Extended Bose–Hubbard model on the kagome lattice at filling 1/2

Each site of the infinite kagome lattice (corner-sharing triangles) holds any number of bosons, n = b†b. A site has 4 neighbours.
H = −Σ_⟨ij⟩ K_ij + 3 Σ_⟨ij⟩ n_i n_j + Σ u_i, with K_ij = b_i†b_j + h.c. and u = 6n(n − 1).
Bound e, the lowest energy per site at mean density ⟨n⟩ = 1/2.

Bounds and percentage ranges are rounded outwards (lower ends down, upper ends up). Gaps and other percentages come from the printed numbers.

Anderson's bound writes H as a sum of overlapping cluster Hamiltonians h, each at least its lowest level. Single bonds need no chemical potential here. Each h conserves N = Σ n, so small N can be diagonalized (levels at or near the minimum are rounded down, to certified floors). For the tail of large N, h is bounded by a sum of one-site floors, since ±K_ij ≤ n_i + n_j, and n_i n_j ≥ 0.
A bond has h = −K₁₂ + 3n₁n₂ + ¼(u₁ + u₂). On |1, 1⟩, |2, 0⟩ (symmetrized) it is [3, −2; −2, 3]. For N = 0…2 the lowest levels are 0, −1.0001, 1. For whole n the floor is 1.5n² − 2.5n ≥ 2n − 3 on each end, so h ≥ 2N − 6, which is at least 0 from N = 3 on. So e ≥ 2 × (−1.0001) ≥ −2.001.

For the star of bonds around a site, let h be 0.66u − 1.93n at the centre, plus the mean of 0.34u − 1.93n − 2K + 6n n_centre over its 4 neighbours. For N = 0…4 the lowest levels are 0, −2.4407, −2.439, −2.419, −2.438, and none is below −2.132 from there to N = 13. For whole n the floor is 3.96n² − 7.89n ≥ 2n − 5.93 on the centre and 0.51n² − 1.4925n ≥ 2n − 5.8875 on each of 4 tips, so h ≥ 2N − 29.48, which is at least −1.48 from N = 14 on. The stars add up to H with u replaced by u − 3.86n, so e ≥ 1.93 − 2.4407 ≥ −0.511.

Trial states bound e from above. The best Gutzwiller product of one-site states that was found has probabilities P(0), P(1), … ≈ 0.523, 0.455, 0.022, <0.001, … with |⟨b⟩| = 0.63. From its unrounded amplitudes, on-site energy 0.277, neighbours' interaction 1.5 and hopping −1.608 give e ≤ 0.169. Products of clusters of 2 sites, holding 1/4 of the bonds, give 0.065. Those of 3 sites, holding 1/2 of the bonds, give −0.038.

In the table, a cluster's bonds first have equal weights within a class, each with its share of its ends. Then each u, n, K_ij and n_i n_j gets its own weight. The chemical potential is optimized for every entry. Sectors up to the listed N are certified one by one, on symmetric states, which hold the lowest level by Perron–Frobenius. A double star is a bond and every bond that touches it. A star's rim is the bonds among its tips. 'With all neighbours' adds every adjacent site, and all bonds among them. An asterisk means that the tail's floor is reached, so a higher N could do better. Gaps from the reweighted bounds to −0.038 are relative to T = 1.59, the size of the hopping energy in the cluster product.
clusters | sites | N ≤ | states in the largest sector | e ≥ (equal) | e ≥ (reweighted) | gap | seconds
bonds | 2 | 24 | 13 | −2.001 | −2.001 | 123% | 0.06
triangles | 3 | 6 | 7 | −0.759 | −0.759 | 45% | 0.04
stars | 5 | 15 | 295 | −0.562 | −0.509 | 30% | 0.5
stars with their rims | 5 | 15 | 610 | −0.587 | −0.481 | 28% | 0.7
double stars | 7 | 21 | 46627 | −0.494 | −0.417 | 24% | 34
bonds with all neighbours | 7 | 21 | 46627 | −0.527 | −0.409 | 23% | 40
triangles with all neighbours | 9 | 19 | 74856 | −0.504 | −0.383* | 22% | 38

For the triangles with all neighbours, leaving the weights of n, of u or of the bonds unoptimized gives −0.385, −0.424 or −0.501. With all weights free, also making equivalent sites agree on every P(n) up to n = 4 gives −0.371. Thus −0.371 ≤ e ≤ −0.038, and the Gutzwiller bound is too high by 13% to 34% of T.

With the hopping scaled by s, using reweighted stars with their rims:
s | e ≥ | Gutzwiller e ≤ | its largest |⟨b⟩|
1/4 | 0.713 | 0.977 | 0.51
1/2 | 0.353 | 0.859 | 0.48
3/4 | −0.050 | 0.558 | 0.61
5/4 | −0.929 | −0.244 | 0.65
3/2 | −1.389 | −0.674 | 0.66
2 | −2.332 | −1.571 | 0.68
As e is concave in s, the true hopping energy at s = 1 is at least (−2.332 + 0.038)/1 = −2.294 and at most (−0.038 − 0.713)/0.75 < −1.001.